Two strictly correlated electrons in a dot of 8 squares

In the continuous plane, the density ρ is constant on unit squares, listed with their lowest corners: A (3,0) 0.1, B (0,1) 0.05, C (1,1) 0.25, D (2,1) 0.5, E (3,1) 0.3, F (2,2) 0.4, G (3,2) 0.3, H (3,3) 0.1. Pairs at distance d repel with w = 1/d. V is the least mean repulsion of any plan, a joint distribution of the 2 positions with density ρ.

Bounds on V are rounded outwards (lower ones down, upper ones up). Gaps come from the printed numbers.

With ∫rρ = (5.45, 3.8) and ∫r²ρ ≈ 24.43, the mean d² of a pair is at most about 2(24.43 − 44.14/2) = 4.72, which would need a fixed centre of mass. As w is falling and convex in d², V ≥ 0.460.

A plan on cell centres becomes a continuous one, with the same distances, when all particles slide together across their cells. This one gives V ≤ 0.629:
probability | cells | d² | repulsion, rounded
0.1 | AF | 5 | 0.447
0.05 | BD | 4 | 0.500
0.15 | CE | 4 | 0.500
0.1 | CF | 2 | 0.707
0.05 | DF | 1 | 1.000
0.3 | DG | 2 | 0.707
0.1 | DH | 5 | 0.447
0.15 | EF | 2 | 0.707

For a lower bound, take any plan and round each coordinate up or down at random, independently and without bias, to a mesh of spacing h. That adds a variance of h²/6 on average, so if w″ ≤ κ the repulsion rises by at most κh²/6 for each pair and axis, or κh²/3 in all. Lowering 1/d to (3c² − d²)/(2c³) for d < c makes κ = 2/c³. Whatever the plan, each cell's weight goes equally to its corners, giving node occupations m. So for any potential u on the nodes, the rounded plan costs at least the mesh bound, Σmu + min(repulsion − Σu), minimized over all their configurations. For h = 1 and c = 2, with an optimal u rounded:
y = 0, x = 3, 4: m = 0.025, 0.025; u = 0.146, 0.121
y = 1, x = 0, 1, 2, 3, 4: m = 0.0125, 0.075, 0.1875, 0.225, 0.1; u = 0, 0.131, 0.26, 0.313, 0.214
y = 2, x = 0, 1, 2, 3, 4: m = 0.0125, 0.075, 0.2875, 0.375, 0.15; u = 0.017, 0.184, 0.35, 0.434, 0.267
y = 3, x = 2, 3, 4: m = 0.1, 0.2, 0.1; u = 0.252, 0.304, 0.211
y = 4, x = 3, 4: m = 0.025, 0.025; u = 0.138, 0.121
Rounded down, Σmu is 0.5880 and the minimum is −0.118, with particles at (1, 2) and (3, 2).

Finer meshes, with upper bounds from sliding plans across cells of side h (the best of which stands for V in gap/V), give
h | nodes | c | mesh bound | κh²/3, rounded up | V ≥ | V ≤ | gap/V | time
1 | 17 | 2 | 0.470 | 0.084 | 0.386 | 0.629 | 46% | 0.02 s
1/2 | 49 | 1.9 | 0.502 | 0.025 | 0.477 | 0.543 | 13% | 0.02 s
1/3 | 97 | 1.8 | 0.513 | 0.013 | 0.500 | 0.535 | 6.7% | 0.03 s
1/4 | 161 | 1.8 | 0.5157 | 0.0072 | 0.5085 | 0.5297 | 4.0% | 0.04 s
1/6 | 337 | 1.7 | 0.5211 | 0.0038 | 0.5173 | 0.5269 | 1.8% | 0.2 s
1/8 | 577 | 1.7 | 0.5215 | 0.0022 | 0.5193 | 0.5260 | 1.3% | 0.5 s

Averages over the finest plan (uncertified):
one electron in | its partner's position | distance
A, around (3.5, 0.5) | (2.6, 2.3) | 2.0
B, around (0.5, 1.5) | (2.8, 1.9) | 2.4
C, around (1.5, 1.5) | (3.3, 2.0) | 2.0
D, around (2.5, 1.5) | (3.1, 2.6) | 1.9
E, around (3.5, 1.5) | (1.9, 2.1) | 1.9
F, around (2.5, 2.5) | (3.0, 1.1) | 1.8
G, around (3.5, 2.5) | (2.0, 1.4) | 1.9
H, around (3.5, 3.5) | (2.7, 1.6) | 2.1